The three lowest [3,1]S levels of four electrons on a many-valley donor of charge 10, by Lehmann's method

In an isotropic effective-mass model, four electrons with spin and valley labels are bound to a fixed charge Z = 10. In the continuum and in effective hartree, H = Σᵢ(pᵢ²/2 − 10/rᵢ) + Σᵢ<ⱼ 1/rᵢⱼ. The sector [3,1]S has an orbital function of Young symmetry [3,1] (three electrons can share an orbital, but not four), L = 0 and even parity, with multiplets at E₁ ≤ E₂ ≤ …. Enclose E₁, E₂ and E₃.

Bounds and ranges are rounded outwards (lower ends down, upper ends up), with c and η rounded up. Gaps and the last table's ranges come from the printed numbers.

For a large nuclear charge Z, first-order perturbation theory gives:
order as Z → ∞ | configuration | energy | at Z = 10
1 | 1s³2s | −(13/8)Z² + 2.4827Z | −137.67
2 | 1s³3s | −(14/9)Z² + 2.1677Z | −133.88
3 | 1s³4s | −(49/32)Z² + 2.0456Z | −132.67
4 | 1s³5s | −(38/25)Z² + 1.9864Z | −132.14

Lehmann's method needs a proved count of the [3,1]S levels below some ρ. Bazley's inequality 1/r₁₂ ≥ P(P r₁₂ P)⁻¹P gives solvable Hamiltonians below H, where P projects on pairs from a set of hydrogenic and compact Slater-type orbitals. All omitted orbitals of each l are lowered to the first of them (marked ≥) and feel no repulsion, so the lowest state that uses one is infinitely degenerate, and caps every bound.
orbitals | states | cap (core + omitted orbitals) | E₁ ≥ | E₂ ≥ | E₃ ≥ | E₄ ≥
no repulsion | – | – | −162.5 | −155.556 | −153.125 | −152
1s–5s | 105 | [3]S + ≥6s at −137.139 | −143.237 | −138.886 | −137.459 | −137.139
1s–7s + 5 compact | 1446 | [3]S + ≥8s at −133.426 | −139.905 | −135.716 | −134.332 | −133.708
1s–7s + 9 compact | 3527 | [3]S + ≥8s at −133.225 | −139.616 | −135.482 | −134.117 | −133.500
1s–7s + 14 compact | 10048 | [3]S + ≥8s at −133.138 | −139.459 | −135.362 | −134.012 | −133.404
1s–7s + 25 compact | 58553 | [3]S + ≥8s at −133.043 | −139.327 | −135.255 | −133.912 | −133.306

From above, 500 Gaussians exp(−Σ aᵢⱼ rᵢ·rⱼ), projected on [3,1]S, give E₁ ≤ −139.09203, E₂ ≤ −135.02836 and E₃ ≤ −133.6883. E₁ and E₂ are at least 3.8 apart; E₂ and E₃ are at least 1.1 apart; E₃ and E₄ are at least 0.38 apart. So exactly three levels lie below ρ = −133.306.

If (H − x)(H − ρ)/(H + c) is negative on a j-dimensional trial space, with H + c > 0, at least j levels lie between x and ρ. For normalized Ritz vectors ψᵢ with values Uᵢ, the inverse is needed only on Rᵢ = (H − Uᵢ)ψᵢ, and only from above (Goerisch). Split H into kinetic and potential energy, T + V. In this sector H ≥ −139.327, so a dilation gives 0.83T + V ≥ −139.327/0.83. Hence H + c ≥ 0.17(T + 40) for c = 174.7 ≥ 0.17 × 40 + 139.327/0.83. Heat kernels then give a matrix η ≥ ⟨Rᵢ,(T + 40)⁻¹Rⱼ⟩. As (ρ + c)/0.17 ≤ 244, level i loses about 244ηᵢᵢ/(ρ − Uᵢ) while that is well below the spacings. Otherwise a higher vector's loss can drag down the levels beneath it. The proved bounds solve the whole 3×3 problem, in ball arithmetic.
25 Gaussians (5.0 s):
  U₁ = −138.973, ‖R₁‖² = 2200, η₁₁ = 0.101, proved E₁ ≥ −161.1
  U₂ = −134.926, ‖R₂‖² = 2150, η₂₂ = 0.0903, proved E₂ ≥ −145.2
  U₃ = −133.582, ‖R₃‖² = 2140, η₃₃ = 0.0944, proved E₃ ≥ −142.67
70 Gaussians (19 s):
  U₁ = −139.082, ‖R₁‖² = 592, η₁₁ = 0.00754, proved E₁ ≥ −139.407
  U₂ = −135.021, ‖R₂‖² = 579, η₂₂ = 0.00629, proved E₂ ≥ −137.22
  U₃ = −133.681, ‖R₃‖² = 585, η₃₃ = 0.00595, proved E₃ ≥ −135.87
200 Gaussians (120 s):
  U₁ = −139.0915, ‖R₁‖² = 182, loss ≈ 244 × 5.63×10⁻⁴/5.79 = 0.024, proved E₁ ≥ −139.1153
  U₂ = −135.0278, ‖R₂‖² = 177, loss ≈ 244 × 5.25×10⁻⁴/1.72 = 0.074, proved E₂ ≥ −135.1023
  U₃ = −133.687, ‖R₃‖² = 177, loss ≈ 244 × 5.44×10⁻⁴/0.381 = 0.35, proved E₃ ≥ −134.032
500 Gaussians (710 s):
  U₁ = −139.09203, ‖R₁‖² = 73.2, loss ≈ 244 × 4.53×10⁻⁵/5.79 = 0.0019, proved E₁ ≥ −139.09394
  U₂ = −135.02836, ‖R₂‖² = 72.6, loss ≈ 244 × 4.39×10⁻⁵/1.72 = 0.0062, proved E₂ ≥ −135.03458
  U₃ = −133.6883, ‖R₃‖² = 73.2, loss ≈ 244 × 4.71×10⁻⁵/0.382 = 0.030, proved E₃ ≥ −133.7183

Lower bounds with 500 Gaussians, and gaps relative to binding energies of about 7.04, 2.98 and 1.64:
method | E₁ | E₂ | E₃
comparison Hamiltonian | −139.327 (3.3%) | −135.255 (7.6%) | −133.912 (14%)
Lehmann without the weight 1/(H + c) | −326 (2700%) | −177.2 (1400%) | −151.8 (1100%)
one vector, ρ = the next comparison level | −139.09477 (0.039%) | −135.03779 (0.32%) | −133.7183 (1.8%)
one vector, ρ = the bound just proved for the level above | −139.09464 (0.037%) | −135.03644 (0.27%) | −133.7183 (1.8%)
all three vectors together | −139.09394 (0.027%) | −135.03458 (0.21%) | −133.7183 (1.8%)
For E₁, moving ρ from −135.255 to −133.306 by including the higher vectors narrows the gap by a factor of 1.4.

The [3,1]S continuum starts at the lowest [3]S level of three electrons, which a separate calculation puts in [−132.0533, −132.0532]. The best enclosures follow, with each binding energy also written as 24.5/ν². The last two columns are the trial states', and uncertified.
i | Eᵢ | Eᵢ − E₁ | binding | ν | ⟨Σrᵢ⟩ | repulsion
1 | [−139.09394, −139.09203] | 0 | [7.0387, 7.0408] | [1.86540, 1.86568] | 1.24 | 21.98
2 | [−135.03458, −135.02836] | [4.0574, 4.0656] | [2.9750, 2.9814] | [2.8666, 2.8698] | 2.25 | 19.37
3 | [−133.7183, −133.6883] | [5.373, 5.406] | [1.635, 1.666] | [3.834, 3.872] | 3.70 | 18.42